Weighted clusters for the spin-1 Heisenberg model on the rectangular lattice, J = (1, 0.2)

Spins 1 sit on the infinite rectangular lattice (a square lattice of coupled chains). Its 2D cell has one site (A), and A(1,0) is A shifted by (1,0) cells. Each cell's two bonds form two symmetry classes:
class 1, J₁ = 1: A–A(1,0) (making chains)
class 2, J₂ = 0.2: A–A(0,1) (making chains)
H = Σ J Sᵢ·Sⱼ counts each bond once, with ħ = 1. Bound the ground-state energy per site, e.

Bounds are rounded outwards (lower ones down, upper ones up), and a tiny safety margin can shift even round values. Gaps and percentages come from the printed numbers.

Let c₁, c₂ be the means of ⟨S·S⟩ over each class. Then e = c₁ + 0.2 c₂. Adding angular momenta shows 2c₁ ≥ −3 on a two-arm star (A, A(1,0), A(−1,0)) and 2c₁ + c₂ ≥ −4 on a three-arm star (A, A(1,0), A(−1,0), A(0,1)). Multiplying by 0.3 and 0.2 and summing gives e ≥ −1.7000.

Any state bounds e from above. These repeat a unit along the given cell vectors, perhaps with commuting or disjoint gates on top, so that interval arithmetic can evaluate them on the infinite lattice.
optimized unit | repeated by | e ≤
two unentangled spins | (1,1) (1,−1) | −1.2 + 10⁻⁶
two spins with 4 commuting gates exp(−iθSᶻSᶻ), one a bond, in local axes | (1,1) (1,−1) | −1.4412
one 10-site cluster | (3,−1) (1,3) | −1.4493
one 10-site cluster joined by one 3-site gate | (3,−1) (1,3) | −1.4795

For Anderson's cluster bound, spread one cell's total couplings, 1 for c₁ and 0.2 for c₂, over the matching terms in a cluster, to make an operator W. Averaged over its symmetry copies, ⟨W⟩ = e in the ground state, so e ≥ λ for its lowest eigenvalue λ. The weights can be tuned, and other terms added with weights that cancel over equivalent places, since neither changes that average. These are six of 29 clusters tried with tuned weights, each the best trade-off of bound and simplicity in its size range, except V, picked as a weaker contrast:
I, a class-2 bond with two of its six neighbours: A, A(0,1), A(−1,0), A(1,0)
II, A with its four neighbours: A, A(0,1), A(0,−1), A(1,0), A(−1,0)
III, A with its four neighbours and two further sites: A, A(0,1), A(0,−1), A(1,0), A(−1,0), A(2,0), A(−2,0)
IV, a square with four of its eight neighbours: A, A(1,0), A(1,1), A(0,1), A(−1,0), A(2,0), A(−1,1), A(2,1)
V, a class-2 bond with two of its six neighbours and four further sites: A, A(0,1), A(0,−1), A(0,2), A(1,−1), A(−1,−1), A(1,2), A(−1,2)
VI, a class-2 bond with four of its six neighbours and four further sites: A, A(0,1), A(1,0), A(−1,0), A(1,1), A(−1,1), A(2,0), A(−2,0), A(2,1), A(−2,1)

The table has certified lower bounds on e, with the number of free weights in brackets. The gap is from a row's best bound to the best trial state's energy, relative to that energy's magnitude, 1.4795.
cluster | sites | bonds by class | equal weights | tuned weights | added pair terms | added four-site terms | gap | seconds
I | 4 | 2+1 | −1.6489 | none free | none free | none free | 11% | <0.1
II | 5 | 2+2 | −1.6321 | none free | none free | none free | 10% | <0.1
III | 7 | 4+2 | −1.6667 | −1.5956 (1) | −1.5943 (4) | none free | 7.8% | 0.5
IV | 8 | 6+4 | −1.6651 | −1.6058 (2) | −1.6058 (6) | −1.6058 (16) | 8.5% | 0.9
V | 8 | 4+3 | −1.6963 | −1.6489 (1) | −1.6434 (4) | none free | 11% | 0.6
VI | 10 | 8+5 | −1.6268 | −1.5708 (3) | −1.5692 (12) | not run | 6.1% | 13
On VI, tuned weights close 38% of the gap from −1.6268 and added pair terms 1.1%. The 7 sites of III beat the 8 of V by 0.0491.

Number the sites of VI from 1 to 10. Each row's terms share its weight evenly.
for | terms | equal weight | mean in a ground state of that W | tuned weight
c₁ | 1–3, 1–4, 2–5, 2–6 | 0.5 | −1.308 | 0.71
c₁ | 3–7, 4–8, 5–9, 6–10 | 0.5 | −1.540 | 0.29
c₂ | 1–2 | 0.04 | −0.977 | 0.1
c₂ | 3–5, 4–6 | 0.08 | −0.820 | 0.13
c₂ | 7–9, 8–10 | 0.08 | −1.222 | −0.03
Equal weights let c₁ be −1.540 on 3–7 but −1.308 on the equivalent 1–3. Tuning gives these two terms the weights 0.073 and 0.18, and both means become −1.375 in a mixture of the tuned W's lowest states. For total Sᶻ = 0, 1, 2, 3, 4, W's lowest levels are −1.5708, −1.5647, −1.5503, −1.5065, −1.4116, and no other sector goes below the least of them. With these rounded weights, interval Cholesky factorization proves W ≥ −1.5709, so e ≥ −1.5709. The table's −1.5708 comes from a separate certificate, with the weights tuned to seven decimals.

That optimum still tells apart operators that the lattice makes equivalent. Added terms equalize the set below, the best of up to four tried, using one of the nine further free weights.
added terms | mean beforehand | weight
S·S on 1–9, 1–10, 2–7, 2–8 | −0.860 | −0.07
S·S on 3–6, 4–5 | −0.809 | 0.07
The five earlier weights are now 0.63, 0.37, 0.05, 0.18, −0.03. With this rounding, W ≥ −1.5693, so e ≥ −1.5693, a gain of 0.0016. The table's −1.5692 comes from a separate certificate, with all twelve free weights tuned to seven decimals.

The best lower bound is the table's entry for VI with added pair terms, whose certificate isn't printed. So −1.5692 ≤ e ≤ −1.4795, which is 0.2795 to 0.3692 below the unentangled state's −1.2. Quantum Monte Carlo on 900 sites at temperature 1/20 gives an uncertified −1.5023 ± 0.0004, 75% of the way from the lower bound to the upper.
uncertified mean | optimum of cluster VI | best trial state | difference × coefficient in e
c₁ | −1.3709 | −1.3487 | 0.0222
c₂ | −0.9914 | −0.6544 | 0.0674
The last column adds up to 0.0896, which differs from cluster VI's gap of 0.0897 owing to rounding.

Retuning cluster III, without added terms, at other values of J₂ gives these bounds, beside its uncertified means:
J₂ | e ≥ | c₁ | c₂
−0.4 | −1.7322 | −1.38 | 0.88
−0.2 | −1.5642 | −1.41 | 0.78
0 | −1.4366 | −1.44 | −0.12
0.4 | −1.7958 | −1.37 | −1.07
0.6 | −2.0181 | −1.33 | −1.15
1 | −2.5001 | −1.25 | −1.25
Used as a trial state at another J₂, the original ground state has energy e + (c₂)(J₂ − 0.2), which can't be below that row's bound. Since e ≤ −1.4795, J₂ = 1 gives c₂ ≥ (−2.5001 + 1.4795)/0.8 ≥ −1.276 and J₂ = 0 gives c₂ ≤ (−1.4366 + 1.4795)/(−0.2) ≤ −0.214.